A donor in a parabolic dot

The confinement has ω_x = 4, ω_y = 4 and ω_z = 2. In effective atomic units and without spin, H = ½p² + 8x² + 8y² + 2z² − 1/r. Enclose E, the lowest level with L_z = m = 1 and odd parity under z → −z, in the 3D continuum.

Bounds, including intermediate ones, are rounded outwards (lower ones down, upper ones up). Gaps and percentages come from the printed numbers.

Expanded, H = H₀ − 1/r with H₀ = ½p² + 8ρ² + 2z², where ρ² = x² + y². Its transverse frequency is 4. Its spectrum in the sector starts at E₀ = 2·4 + 1.5·2 = 11.

Dropping the harmonic terms leaves the Coulomb level n = 3, so E ≥ −1/18. The tangent 8ρ² ≥ 3.994 − 0.49875/ρ² turns |m| = 1 into 0.05 and n into 2.05, so dropping the well in z, E ≥ 3.875. Giving 0.0485p² to the attraction puts its level n = 3 at −(1/18)/0.097. Then H₀ − 0.0485p² starts at 11·√0.903 ≥ 10.452. Together, E ≥ 9.879. From above, the trial function r² e^(−λr) with nℓ = 3d has ⟨H⟩ = 0.5λ² − (1/3)λ + 76/λ², and λ = 3.6 gives E ≤ 11.145.

To prove E ≥ ε, show that H − ε has no negative eigenvalue. For a share t of the kinetic energy, write H − ε = [t(p² + λ²)/2 − 1/r] + W. The bracket is diagonal in the Sturmians, which are Coulomb functions with the common exponent λ and ⟨1/r⟩ = 1. Its entries are tλn − 1, with n = radial nodes + ℓ + 1, so only the first few are negative. If W ≥ 0, then W ≥ WP(PWP)⁻¹PW for any projector P (Aronszajn), and with P on a few Sturmians that leaves a finite matrix. For one function φ, with w = ⟨s, Wφ⟩ on each Sturmian s, the determinant changes sign, so that one negative eigenvalue is lifted, if ⟨φ, Wφ⟩ + Σw²/(tλn − 1) < 0. Sturmians left out of a table have w = 0.

Take t = 0.078, λ = 4 and ε = 9.938. Then H₀ − 0.039p² starts at 11·√0.922 ≥ 10.562. That is at least ε + tλ²/2 = 10.562, so W ≥ 0. For the single Sturmian φ with nℓ = 3d,
  Wφ = [11.064/r − 17.938 + 8ρ² + 2z²]φ.
The table has each operator's element between s and φ at λ = 1. By scaling, w is their sum with the weights −17.938/4 = −4.4845, 8/4³ = 0.125 and 2/4³ = 0.03125, plus 11.064 for s = φ.
s (nℓ) | overlap | ρ² | z² | w | tλn − 1 | w²/(tλn − 1)
3d | 3 | 24 | 18 | 1.173 | −0.064 | −21.50
4d | −√6/2 | −12√6 | −9√6 | 1.129 | 0.248 | 5.140
5d | 0 | 24√21/7 | 18√21/7 | 2.332 | 0.56 | 9.711
5g | 0 | −30√14/7 | 30√14/7 | −1.503 | 0.56 | 4.034
6d | 0 | −6√14/7 | −9√14/14 | −0.4761 | 0.872 | 0.2599
6g | 0 | 6√35/7 | −6√35/7 | 0.4754 | 0.872 | 0.2592
The last column and ⟨φ, Wφ⟩ = 1.173 add up to −0.92 < 0. That lifts the bracket's only negative entry, so E ≥ 9.938.

Now P takes all Sturmians with n ≤ N. The upper bound is Rayleigh–Ritz's in the same shells, with its own λ, and both are checked in interval arithmetic.
N | functions | λ | t | lower | upper | gap/binding | seconds, given λ
3 | 1 | 4 | 0.078 | 9.93 | 11.2 | 1.2 | 0.008
4 | 2 | 5.5 | 0.0508 | 9.948 | 10.61 | 0.64 | 0.009
5 | 4 | 4.5 | 0.0663 | 9.957 | 10.14 | 0.18 | 0.009
7 | 9 | 4.5 | 0.06601 | 9.9623 | 9.985 | 0.022 | 0.01
9 | 16 | 5 | 0.05733 | 9.96334 | 9.9656 | 0.0022 | 0.02
12 | 30 | 6 | 0.04399 | 9.9635046 | 9.963569 | 6.2e-5 | 0.02
16 | 56 | 6 | 0.04399 | 9.96351402 | 9.96351433 | 3.0e-7 | 0.03
The binding energy obeys 1.03648567 ≤ E₀ − E ≤ 1.03648598, and relative gaps use its lower end. The earlier lower bounds fall short of the best upper one by 967% (free atom), 587% (tangent), 8.2% (shared kinetic energy) and 2.5% (one-function projection). For a host like ZnSe (mass 0.16, permittivity 9) the energy unit is 53.8 meV, so this level lies about 55.8 meV below E₀.

Keeping only the lowest angular momenta, at N = 12 and the same λ, with t searched afresh:
max ℓ | its weight in ψ at N = 16 (uncertified) | lower | upper
2 | 0.9197 | 9.955 | 10.43
4 | 0.0760 | 9.9632 | 10.008
6 | 0.0041 | 9.96347 | 9.9667
8 | 1.9e-4 | 9.963502 | 9.96373

The best Ritz function's moments (uncertified), with the first trial's in brackets, are ⟨1/r⟩ ≈ 1.06 (1.20), ⟨ρ²⟩ ≈ 0.485 (0.617) and ⟨z²⟩ ≈ 0.684 (0.463).

Other levels, bounded the same way:
sector | level | lower | upper | level − E ≥ | ≤
m = 0, even in z | 1 | 2.8156 | 2.8158 | −7.1480 | −7.1477
m = 0, odd in z | 1 | 5.7539 | 5.7541 | −4.2097 | −4.2094
m = 1, even in z | 1 | 7.5691 | 7.5692 | −2.3945 | −2.3943

The sector's lowest level of H + gρ² is concave in g, and its slope is the mean ⟨ρ²⟩. So the chords between lower bounds at ±g and E ≤ 9.96351433 enclose that mean.
g | lower at g | lower at −g | mean ≥ | ≤
2 | 10.88071550 | 8.92683001 | 0.458 | 0.519
0.2 | 10.05988040 | 9.86594730 | 0.4818 | 0.4879
0.02 | 9.97319150 | 9.95379620 | 0.4838 | 0.4860